Grand potential of free fermions on the stacked trellis lattice at T = 1

The infinite stacked trellis lattice has sites A and B in each cell (r₁,r₂,r₃). The bonds are A–A(1,0,0), A–A(0,0,1), A–B, A–B(−1,0,0), A–B(0,−1,0), B–B(1,0,0), B–B(0,0,1) and their translates, where a bare letter means cell 0. Spinless fermions hop with the one-particle matrix h, whose elements are −1 on every bond, at zero chemical potential. With Boltzmann's constant 1, bound W = −T ln 2 − Ω, where Ω is the grand potential per site.

Bounds are rounded outwards (lower ones down, upper ones up), and the gaps between them come from the printed numbers.

Over h's eigenvalues ε, Ω = ⟨ε⟩/2 − T⟨ln 2cosh(ε/2T)⟩. So W is the mean of g(x) = ln cosh((1/2)√x) over the spectrum of x = h². As a sum of T ln(1 + x/ν²) over Matsubara frequencies ν, g has derivatives of alternating sign. The largest absolute row sum of h is 7, so x ≤ 49.

Summing the squares in a row of hᵏ gives the diagonal of h²ᵏ.
h²: 7×1² = 7; h⁴: 7² + 16×2² + 10×1² = 123; h⁶: 4×18² + 3×17² + 13×6² + 2×4² + 40×3² + 3×2² + 8×1² = 3043; h⁸: 123² + 6×60² + 10×56² + 2×38² + 2×35² + 2×34² + 4×32² + 2×24² + 5×16² + 40×12² + 17×8² + 22×6² + 32×4² + 2×2² + 8×1² = 90435.

For k = 0, 1, …, the moments mₖ = ⟨xᵏ⟩ begin 1, 7, 123, 3043, 90435, 3017457, 108911079, 4153657837. The means of (49 − x)xᵏ begin 42, 220, 2984, 58672, 1413858, 38944314.

A Gauss, Radau or Lobatto rule replaces the spectrum by a few weighted nodes with the same moments up to order K, fixing none, one or both ends of x's range as nodes. The others are the roots of a polynomial that is orthogonal under the weight which vanishes at those ends. The rule integrates a Hermite interpolant of g, whose remainder has one sign, so rules with a node at 0 give lower bounds and the others upper bounds.
K = 1: Lobatto gives (6/7) g(0) + (1/7) g(49), so W ≥ 0.401.
   Gauss gives g(7), so W ≤ 0.699.
K = 2: Radau gives (74/123) g(0) + (49/123) g(123/7), so W ≥ 0.564.
   Radau gives (882/919) g(110/21) + (37/919) g(49) ≈ 0.526 + 0.113, so W ≤ 0.639.
K = 3: Lobatto gives 0.5261 g(0) + 0.4577 g(746/55) + 0.01616 g(49) ≈ 0 + 0.537 + 0.045, so W ≥ 0.582.
   Gauss, from the roots of 37x² − 1091x + 3086, gives 0.8345 g(3.169) + 0.1655 g(26.32) ≈ 0.2944 + 0.3108, so W ≤ 0.606.
K = 4: Radau, from the roots of 1543x² − 64689x + 465914, gives 0.4354 g(0) + 0.48844 g(9.2379) + 0.076111 g(32.686) ≈ 0 + 0.42656 + 0.16506, so W ≥ 0.5916.
   Radau, from the roots of 601x² − 14123x + 31278, gives 0.7683 g(2.475) + 0.2236 g(21.02) + 0.008105 g(49) ≈ 0.2166 + 0.3599 + 0.0228, so W ≤ 0.5993.
K = 5: Lobatto, from the roots of 500448x² − 16996439x + 97068586, gives 0.3850 g(0) + 0.49039 g(7.2653) + 0.11976 g(26.697) + 0.0048973 g(49) ≈ 0 + 0.35303 + 0.22706 + 0.01375, so W ≥ 0.5938.
   Gauss, from the roots of 202880x³ − 11186011x² + 140296893x − 223562738, gives 0.68942 g(1.860) + 0.27335 g(15.814) + 0.037233 g(37.46) ≈ 0.14922 + 0.35912 + 0.08822, so W ≤ 0.5966.

Gaps are relative to the last row's midpoint, W ≈ 0.595, and some odd K are skipped.
K | W ≥ | W ≤ | gap/W
6 | 0.59484 | 0.59584 | 0.17%
7 | 0.59510 | 0.59547 | 0.062%
8 | 0.59523 | 0.59537 | 0.024%
10 | 0.595291 | 0.595312 | 0.0035%
12 | 0.5952996 | 0.5953026 | 0.00050%
14 | 0.59530086 | 0.59530131 | 7.6×10⁻⁵%
These rules and 14 exact moments took 0.2 s. The high-temperature series begins 7/8 − 41/64 + 3043/2880 − 102493/43008 ≈ −1.092, with growing terms from the second on. Over a range of T, K = 8 gives:
T | W ≥ | W ≤
4 | 0.209647 | 0.209648
2 | 0.379090 | 0.379092
1 | 0.59523 | 0.59537
1/2 | 0.7875 | 0.7926
1/4 | 0.909 | 0.935

Now reverse the hopping's sign on the A–A(0,0,1) and B–B(1,0,0) bonds.
h²: 7×1² = 7; h⁴: 7² + 4×2² + 10×1² = 75; h⁶: 4×12² + 3×9² + 8×3² + 18×2² + 40×1² = 1003.
The moments become 1, 7, 75, 1003, 15379, 258817, …, first differing at m₂. With the same K for both models, it takes K = 2 to prove that this lowers Ω, by W ≥ 0.640 against the old bound, W ≤ 0.639.